The Neumann gap of a polyomino of 21 squares

· · · A B · · · ·
· · · C D E · · ·
· · · · F G · · ·
· H I J K L M · ·
N O · P Q R S T U

With ∂ψ/∂n = 0 on the boundary of these 21 unit squares, the continuum −∇² has λ₁ = 0. Bound λ₂. Where does the comparison with a graph lose?

Bounds are rounded outwards (lower ones down, upper ones up). Widths come from the printed bounds.

Let m be the mean of ψ on a square. Over adjacent pairs, Σ(m − m′)² ≤ ∫|∇ψ|², and the variance within the squares is at most ∫|∇ψ|²/π². Adding the variances between and within them gives 1/λ₂ ≤ 1/a + 1/π², where a is the gap of the squares' graph Laplacian.

Dropping AC, EG, GL, PQ, QR and RS leaves a tree. Join every pair of squares by its path. By Cauchy–Schwarz, 21/a is at most the largest total length of the paths through one link.

link | smaller side | sizes | each side's summed distances to it | total length
FK | ABCDEFG | 7, 14 | 11, 35 | 7×14 + 14×11 + 7×35 = 497
JK | HIJNOP | 6, 15 | 11, 36 | 6×15 + 15×11 + 6×36 = 471
KL | LMRSTU | 6, 15 | 11, 36 | 6×15 + 15×11 + 6×36 = 471
DF | ABCDE | 5, 16 | 5, 50 | 5×16 + 16×5 + 5×50 = 410
IJ | HINO | 4, 17 | 6, 52 | 4×17 + 17×6 + 4×52 = 378
LM | MSTU | 4, 17 | 6, 52 | 4×17 + 17×6 + 4×52 = 378
HI | HNO | 3, 18 | 3, 69 | 3×18 + 18×3 + 3×69 = 315
MS | STU | 3, 18 | 3, 69 | 3×18 + 18×3 + 3×69 = 315
HO | NO | 2, 19 | 1, 87 | 2×19 + 19×1 + 2×87 = 231
ST | TU | 2, 19 | 1, 87 | 2×19 + 19×1 + 2×87 = 231
BD | AB | 2, 19 | 1, 68 | 2×19 + 19×1 + 2×68 = 193
NO | N | 1, 20 | 0, 106 | 20 + 106 = 126
TU | U | 1, 20 | 0, 106 | 20 + 106 = 126
AB | A | 1, 20 | 0, 87 | 20 + 87 = 107
CD | C | 1, 20 | 0, 70 | 20 + 70 = 90
DE | E | 1, 20 | 0, 70 | 20 + 70 = 90
JP | P | 1, 20 | 0, 61 | 20 + 61 = 81
LR | R | 1, 20 | 0, 61 | 20 + 61 = 81
FG | G | 1, 20 | 0, 59 | 20 + 59 = 79
KQ | Q | 1, 20 | 0, 52 | 20 + 52 = 72

So a ≥ 3/71 and λ₂ ≥ 0.0420. The full Laplacian has the diagonal (2, 2, 2, 4, 2, 3, 3, 2, 2, 3, 4, 4, 2, 1, 2, 2, 3, 3, 3, 2, 1). With 0.0978 taken off it, the pivots are 1.90, 1.38, 1.18, 1.55, 1.26, 1.93, 0.920, 1.90, 1.38, 2.18, 2.25, 1.29, 1.13, 0.902, −0.041, 3.13, 2.91, 1.92, 1.26, 1.11, 0.0022. Only O's is negative, so a > 0.0978 and λ₂ ≥ 0.0968. From above, try a bilinear ψ with these corner values:

 ·  ·  · −9 −9 −9  ·  ·  ·  ·
 ·  ·  · −9 −8 −8 −7  ·  ·  ·
 ·  ·  · −8 −7 −6 −6  ·  ·  ·
 · 20 16  9  0 −4 −5 −5  ·  ·
24 22 18  7  2 −2 −5 −6 −8 −9
24 23 22  3  2 −2 −5 −7 −8 −9

Summed from A to U, ∫|∇ψ|² = (4 + 6 + 12 + 16 + 16 + 160 + 16 + 120 + 502 + 310 + 120 + 34 + 4 + 16 + 84 + 94 + 96 + 54 + 16 + 16 + 6)/6 = 851/3, ∫ψ² = (2758 + 2604 + 2310 + 1900 + 1648 + 724 + 1000 + 13056 + 5872 + 880 + 96 + 592 + 994 + 19468 + 16296 + 484 + 48 + 468 + 1198 + 1900 + 2604)/36 = 19225/9 and ∫ψ = 0. Without its mean, ψ gives λ₂ ≤ 0.133. On triangles of diameter h, Crouzeix–Raviart elements with Liu's correction, and conforming linear ones, give these lower and upper bounds:

h | edges | lower | upper | width/upper | time
1 | 142 | 0.107 | 0.134 | 20% | 10 ms
1/2 | 536 | 0.114 | 0.125 | 8.8% | 20 ms
1/4 | 2080 | 0.1171 | 0.1214 | 3.5% | 50 ms
1/8 | 8192 | 0.1183 | 0.1200 | 1.4% | 0.4 s (also bounding λ₃ to λ₆)

Test each step on an accurate normalized trial state, of energy 0.1192 (uncertified). Its Σ(m − m′)² is 0.0993, which is 83% of that energy. Its means carry 99.1% of the norm, and their Rayleigh quotient on the graph is 0.100, against a ≈ 0.0978. The largest jumps in m are 0.17 at IJ, 0.14 at HI, 0.12 at JK and 0.069 at FK.